Building the Kantorovich potential of three atoms on 12 sites of a triangular lattice

A finite lattice model has three atoms, at most one per site. Along two unit vectors at 60°, the sites are A (3,0), B (3,1), C (2,2), D (3,2), E (1,3), F (2,3), G (3,3), H (4,3), J (0,4), K (1,4), L (2,4), M (3,4):

    A
     B
    C D
   E F G H
  J K L M

The soft-core pair energy 200/(1 + r⁶/27) is rounded to w = 193, 100, 59, 15, 7, 3, 2, 1 at squared distances r² = 1, 3, 4, 7, 9, 12, 13, 16. The mean occupations are ρ = A 0.5, B 0.4, C 0.25, D 0.3, E 0.2, F 0.2, G 0.25, H 0.25, J 0.15, K 0.15, L 0.15, M 0.2. A plan is a mixture of configurations (lists of occupied sites) with these means, and V is the least mean repulsion of any plan. No quantum state with these occupations has less.

The pair energies are
    B   C   D   E   F   G   H   J   K   L   M
A 193 100  59  15  15   7   2   2   3   2   1
B     193 193  59 100  59  15   7  15  15   7
C         193 193 193 100  15  59 100  59  15
D             100 193 193 100  15  59 100  59
E                 193  59   7 193 193 100  15
F                     193  59 100 193 193 100
G                         193  15 100 193 193
H                               2  15 100 193
J                                 193  59   7
K                                     193  59
L                                         193

Given any potential u on the sites, call a configuration's repulsion minus its sum of u its net energy. If c is the lowest of the 220 net energies, averaging gives V ≥ c + Σ u_i ρ_i. Start from the Fermi–Amaldi potential, 2/3 of Σ_{j≠i} w_ij ρ_j, rounded: u = A 86, B 173, C 218, D 216, E 160, F 232, G 196, H 106, J 83, K 151, L 173, M 122. The lowest is BHK, with c = 45 − 173 − 106 − 151 = −385, so V ≥ −385 + 470.85 = 85.85.

If every lowest configuration has at most k atoms in a set S, but ρ(S) > k, raising u on S by δ gains δ(ρ(S) − k), until a fuller configuration ties. Each step scans many sets for an S with a large gain. It lists the configurations that are lowest, then one that ties with them soonest and its present net energy.
1. S = CDFL has ρ = 0.9 but gets none from BHK. CHL has 2 there, at 174 − 218 − 106 − 173 = −323, so δ = 62/2 = 31. Now u = (86, 173, 249, 247, 160, 263, 196, 106, 83, 151, 204, 122), c = −385, V ≥ 113.75.
2. S = ABCDEFGJ has ρ = 2.25 but gets 1 from BHK, CHL. AFH has 2 there, at 76 − 86 − 263 − 106 = −379, so δ = 6. Now u = (92, 179, 255, 253, 166, 269, 202, 106, 89, 151, 204, 122), c = −391, V ≥ 121.25.
3. S = ABCDGHM has ρ = 2.15 but gets at most 2 from AFH, BHK, BJL, CHL. CDM has 3 there, at 267 − 255 − 253 − 122 = −363, so δ = 28. Now u = (120, 207, 283, 281, 166, 269, 230, 134, 89, 151, 204, 150), c = −447, V ≥ 125.45.
4. S = ABCDEFGK has ρ = 2.25 but gets at most 2 from AFH, BHK, CDM, CHL. AEG has 3 there, at 81 − 120 − 166 − 230 = −435, so δ = 12. Now u = (132, 219, 295, 293, 178, 281, 242, 134, 89, 163, 204, 150), c = −471, V ≥ 128.45.
5. S = ABCDEHJ has ρ = 2.05 but gets 2 from AEG, AFH, BHK, CDM. BEH has 3 there, at 81 − 219 − 178 − 134 = −450, so δ = 21. Now u = (153, 240, 316, 314, 199, 281, 242, 155, 110, 163, 204, 150), c = −513, V ≥ 129.5.
6. S = ABDEFJKLM has ρ = 2.25 but gets 2 from AEG, AFH, BEH, BHK, CDM. ADL has 3 there, at 161 − 153 − 314 − 204 = −510, so δ = 3. Now u = (156, 243, 316, 317, 202, 284, 242, 155, 113, 166, 207, 153), c = −519, V ≥ 130.25.
7. S = ABJM has ρ = 1.25 but gets 1 from ADL, AEG, AFH, BEH, BHK, CDM. BEM has 2 there, at 81 − 243 − 202 − 153 = −517, so δ = 2. Now u = (158, 245, 316, 317, 202, 284, 242, 155, 115, 166, 207, 155), c = −521, V ≥ 130.75.
8. S = ABC has ρ = 1.15 but gets 1 from ADL, AEG, AFH, BEH, BEM, BGJ, BHK, CDM. ACL has 2 there, at 161 − 158 − 316 − 207 = −520, so δ = 1. Now u = (159, 246, 317, 317, 202, 284, 242, 155, 115, 166, 207, 155), c = −522, V ≥ 130.9.
9. S = ABCDEFJK has ρ = 2.15 but gets 2 from ACL, ADL, AEG, AFH, BEH, BEM, BGJ, BHK, CDM. ADK has 3 there, at 121 − 159 − 317 − 166 = −521, so δ = 1. Now u = (160, 247, 318, 318, 203, 285, 242, 155, 116, 167, 207, 155), c = −524, V ≥ 131.05.

No set is short now, yet the lowest configurations still can't be mixed into ρ. Maximizing over all potentials at once, a linear program, gives u = (173, 271, 329, 329, 201, 294, 251, 155, 105, 165, 205, 155), c = −546 and V ≥ 132.6. Its lowest configurations do yield a plan, which attains that bound:
probability | configuration | repulsion | sum of u
0.15 | ADK | 59 + 3 + 59 = 121 | 667
0.15 | AFH | 15 + 2 + 59 = 76 | 622
0.15 | BGJ | 59 + 7 + 15 = 81 | 627
0.1 | ACL | 100 + 2 + 59 = 161 | 707
0.1 | BEM | 59 + 7 + 15 = 81 | 627
0.1 | CDM | 193 + 15 + 59 = 267 | 813
0.05 | ACG | 100 + 7 + 100 = 207 | 753
0.05 | ADL | 59 + 2 + 100 = 161 | 707
0.05 | BEG | 59 + 59 + 59 = 177 | 723
0.05 | BEH | 59 + 15 + 7 = 81 | 627
0.05 | BFH | 100 + 15 + 59 = 174 | 720
Hence V = 0.15·121 + 0.15·76 + 0.15·81 + 0.1·161 + 0.1·81 + 0.1·267 + 0.05·207 + 0.05·161 + 0.05·177 + 0.05·81 + 0.05·174 = 132.6, which is 220.74 below the mean field, Σ_{i<j} w_ij ρ_i ρ_j ≈ 353.34. Relative to that 220.74, the gap was 21% initially, 5.1% after step 2, 1.4% after step 5, 0.84% after step 7 and 0.70% after step 9.